Thermal correlation of the spin-½ XY antiferromagnet on the Lieb lattice with two types of bond at T = 10

The infinite Lieb lattice has sites A, B and C in each cell (x,y). With a bare letter meaning cell 0, the bonds of type 1 are the translates of A–B and A–B(−1,0); those of type 2 are the translates of A–C and A–C(0,−1). Each site has Pauli matrices X, Y, Z, and H is the sum of XᵢXⱼ + YᵢYⱼ over bonds of type 1 and 2 XᵢXⱼ + 2 YᵢYⱼ over bonds of type 2. Bound ⟨X₁X₂⟩, where spin 1 is on A and spin 2 is on C, in any equilibrium state at temperature T = 10 that has all of H's symmetries.

Bounds are rounded outwards (lower ones down, upper ones up), unless marked "about". Gaps come from the printed numbers.

In equilibrium no local operator a can lower the free energy, which gives the energy–entropy balance ⟨a†[H,a]⟩/T ≥ ⟨a†a⟩ ln(⟨a†a⟩/⟨aa†⟩). The right side is convex, and so at least its tangent (1 + t)⟨a†a⟩ − c⟨aa†⟩ whenever c ≥ eᵗ.

Number the nearby sites 3 = B, 4 = B(−1,0), 5 = C(0,−1), 6 = A(0,1). Then [H, X₁] = −2iZ₁Y₃ − 2iZ₁Y₄ − 4iZ₁Y₂ − 4iZ₁Y₅ and [H, Z₁] = −2iY₁X₃ + 2iX₁Y₃ − 2iY₁X₄ + 2iX₁Y₄ − 4iY₁X₂ + 4iX₁Y₂ − 4iY₁X₅ + 4iX₁Y₅, and so on. Symmetry, with complex conjugation, reduces the averages needed below to m₁ = ⟨X₁X₂⟩, m₂ = ⟨Z₁Z₂⟩, m₃ = ⟨X₁X₆⟩, m₄ = ⟨X₁X₃⟩, m₅ = ⟨X₂X₃⟩ and m₆ = ⟨X₂X₅⟩. Each inequality is scaled to whole numbers.

For a lower bound:
a = X₁X₂ + Y₁Y₂ − Z₁Z₂ has ⟨a†a⟩ = 3 + 4m₁ − 2m₂, ⟨aa†⟩ = 3 + 4m₁ − 2m₂ and ⟨a†[H,a]⟩ = −32m₁ − 16m₃ − 16m₄ − 16m₅ − 16m₆, and with t = 0, c = 1 gives −2m₁ − m₃ − m₄ − m₅ − m₆ ≥ 0.
a = X₂ − X₁ − iY₁Z₂ + iZ₁Y₂ has ⟨a†a⟩ = 4 − 8m₁ − 4m₂, ⟨aa†⟩ = 4 + 4m₂ and ⟨a†[H,a]⟩ = 16 − 64m₁ − 16m₂ + 16m₃ − 16m₄ + 16m₅ + 16m₆, and with t = 1, c = 11/4 gives 23 + 48m₁ + 87m₂ + 8m₃ − 8m₄ + 8m₅ + 8m₆ ≥ 0.
a = Z₂ − iX₁Y₂ + iY₁X₂ − Z₁ has ⟨a†a⟩ = 4 − 8m₁ − 4m₂, ⟨aa†⟩ = 4 + 8m₁ − 4m₂ and ⟨a†[H,a]⟩ = 32 − 96m₁ − 32m₂ + 16m₃ − 16m₄ + 16m₅ + 16m₆, and with t = 3/2, c = 9/2 gives 7 + 29m₁ − 7m₂ + m₃ − m₄ + m₅ + m₆ ≥ 0.
Added with weights 20, 1, 12, these make 107 + 356m₁ + 3m₂ − 40m₄ ≥ 0. As no m exceeds 1 in size, m₁ ≥ −75/178, about −0.421.

For an upper bound:
a = Z₂ has ⟨a†a⟩ = 1, ⟨aa†⟩ = 1 and ⟨a†[H,a]⟩ = −16m₁, and with t = 0, c = 1 gives −m₁ ≥ 0.
So m₁ ≤ 0.

Imposing this for every a on k connected sites, at 12 equally spaced t up to ±1.1, with stationarity and positive density matrices on k + 1 sites, is a semidefinite program. Gaps are relative to the size of a 14-site cluster's uncertified −0.19.
k | shapes of k sites | unknown averages | m₁ ≥ | m₁ ≤ | gap | time
1 | 3 | 4 | −1.000 | 0.004 | 528% | 0.2 s
2 | 2 | 14 | −0.307 | −0.107 | 105% | 0.2 s
3 | 5 | 82 | −0.245 | −0.148 | 51% | 3 s

At k = 3, the range is [−0.708, 0.708] without the balance inequalities, [−0.636, −0.143] with only the negative t, [−0.247, −0.119] with only the positive t, and [−0.249, −0.146] with four t up to ±0.9. Leaving out stationarity changes neither end by as much as 0.001. At other temperatures, with the t spaced to suit, it is [−0.053, −0.047] at T = 40, [−0.112, −0.088] at T = 20, [−0.504, −0.197] at T = 5 and [−0.680, −0.199] at T = 5/2.